Certifying the spin gap of a C₁₀H₁₀ dication with one pentagon in the Pariser–Parr–Pople model

The neutral parent is C₁₀H₁₀, with the SMILES C=CC(=C)C=C1C=CC=C1. Its 10 carbons, numbered in that order, have one π orbital each, and the 10 bonds are 1–2–3–4, 5–6–7–8–9–10, 3–5 and 6–10. The Hamiltonian is H = −t Σ hᵢⱼ + U Σ nᵢ↑nᵢ↓ + Σ Vᵢⱼ(nᵢ − 1)(nⱼ − 1), where hᵢⱼ = Σσ (c†ᵢσ cⱼσ + h.c.) hops along a bond. Here t = 2.4 eV and U = 8 eV. The geometry is idealized as flat, with bonds of 1.4 Å, regular rings, radial bonds from the rings and 120° angles in the chains; 1–2–3–5, 2–3–5–6 and 3–5–6–10 are trans. The last sum has each pair of atoms once. At r Å apart, Vᵢⱼ is the screened form U/(2√(1 + 0.6117r²)) rounded to 0.01 eV, which at the shortest distances gives 2.70 eV at 1.40 Å, 1.97 eV at 2.265 Å and 1.87 eV at 2.42 Å.

For eight π electrons in this finite lattice model, E(S) is the lowest energy with total spin S. Which spin lies lowest, and by how much?

Bounds are rounded outwards (lower ones down, upper ones up). Gaps and ratios come from the rounded numbers.

The Hückel levels are −5.283, −4.310, −2.400, −1.483 (twice), 0.387, 1.809, 3.883 (twice) and 4.997 eV, so eight free electrons leave an open shell, with two in the two orbitals at −1.483 eV. The table has the first four of the five possible spins.

S | multiplets | free electrons | E(S) ≤ (Lanczos vector)
0 | 13,860 | −26.95 | −19.3403
1 | 20,790 | −26.95 | −19.3661
2 | 8,250 | −24.17 | −17.9513
3 | 1,155 | −18.05 | −13.8772

The trial states suggest Δ = E(0) − E(1) ≈ 0.0258 eV, but a positive lower bound on Δ needs a lower bound on E(0) above −19.3661 eV. We minimize ⟨H⟩ over moments for which ⟨A†B⟩ is a positive semidefinite matrix, and verify the dual solution in interval arithmetic. The sector enters as ⟨A†Z⟩ = 0 for Z = Σnᵢ − 8 and the total Sᶻ − S and S⁺, which annihilate a multiplet's top state. Rung 0 draws A and B from 1, cᵢσ, nᵢ, nᵢ↑nᵢ↓, cᵢ↑cᵢ↓ and the spins Sᵢ, and each later rung adds a family, all together with adjoints, spin-rotated images and i ↔ j.

rung | added | moments | seconds | E(0) ≥ | E(1) ≥ | Δ ≥ | Δ ≤
0 | – | 335 and 615 | 0.7 | −26.3114 | −26.3101 | −6.9453 | 6.9698
1 | nᵢ↓cᵢ↑ on the 10 atoms | 470 and 885 | 0.9 | −22.4132 | −21.9053 | −3.0471 | 2.5650
2 | c†ᵢσ cⱼσ′ and cᵢσ cⱼσ′ on the 10 bonds | 1024 and 2375 | 10 | −21.2596 | −20.7554 | −1.8935 | 1.4151
3 | Sᶻᵢcⱼ↑ + S⁻ᵢcⱼ↓ on the 10 bonds | 1476 and 3279 | 19 | −20.4774 | −20.1725 | −1.1113 | 0.8322

No rung proves Δ > 0: the last leaves 1.1371 eV between the bounds on E(0), which is 44 times the expected gap. The differences of each rung's two lower bounds, −0.5079, −0.5042 and −0.3049 eV from rung 1 on, are only estimates, and rungs 1, 2 and 3 have the sign opposite to the trial states'.

Fixing Sᶻ = 0 alone could never prove this order, since the triplet has such a component too. At rung 1 the bound with no condition on the spin is −22.4132 eV, against −22.4132 eV for S = 0.

Some uncertified moments at rung 3, beside the trial states', are:

moment | S = 0, optimum | S = 0, trial | S = 1, optimum | S = 1, trial
⟨Sᶻ₁⟩ | 0.000 | 0.000 | 0.146 | 0.168
⟨Sᶻ₂⟩ | 0.000 | 0.000 | 0.043 | 0.042
⟨Sᶻ₃⟩ | 0.000 | 0.000 | 0.009 | 0.009
⟨Sᶻ₄⟩ | 0.000 | 0.000 | 0.220 | 0.231
⟨Sᶻ₅⟩ | 0.000 | 0.000 | 0.023 | −0.037
⟨Sᶻ₆⟩ | 0.000 | 0.000 | 0.038 | 0.024
⟨Sᶻ₇⟩ | 0.000 | 0.000 | 0.173 | 0.218
⟨Sᶻ₈⟩ | 0.000 | 0.000 | 0.084 | 0.055
⟨h₁₂⟩ | 1.330 | 1.258 | 1.293 | 1.307
⟨h₂₃⟩ | 0.966 | 1.039 | 1.001 | 1.017
⟨h₃₄⟩ | 1.206 | 1.168 | 1.147 | 1.171
⟨h₃₅⟩ | 0.922 | 0.803 | 0.922 | 0.826
⟨h₅₆⟩ | 1.195 | 1.339 | 1.179 | 1.307
⟨h₆₇⟩ | 0.883 | 0.799 | 0.879 | 0.810
⟨h₆,₁₀⟩ | 0.883 | 0.803 | 0.881 | 0.817
⟨h₇₈⟩ | 1.060 | 1.079 | 1.064 | 1.085
electrons per orbital at −4.310 | 1.920 | 1.930 | 1.924 | 1.931
electrons per orbital at −2.400 | 1.805 | 1.828 | 1.722 | 1.852
electrons per orbital at −1.483 | 1.022 | 0.970 | 1.018 | 0.975
electrons per orbital at 0.387 | 0.121 | 0.189 | 0.212 | 0.151

For the plain Hubbard model on the same graph, in units of t, the first rungs give these lower bounds on Δ.

model | E(1) ≤ | E(0) ≤ | difference | rung 1 | rung 2
Hubbard, U = 1t | −9.870 | −9.842 | 0.028 | −0.370 | −0.299
Hubbard, U = 2t | −8.798 | −8.764 | 0.034 | −0.734 | −0.579
Hubbard, U = 4t | −7.341 | −7.310 | 0.031 | −1.341 | −0.982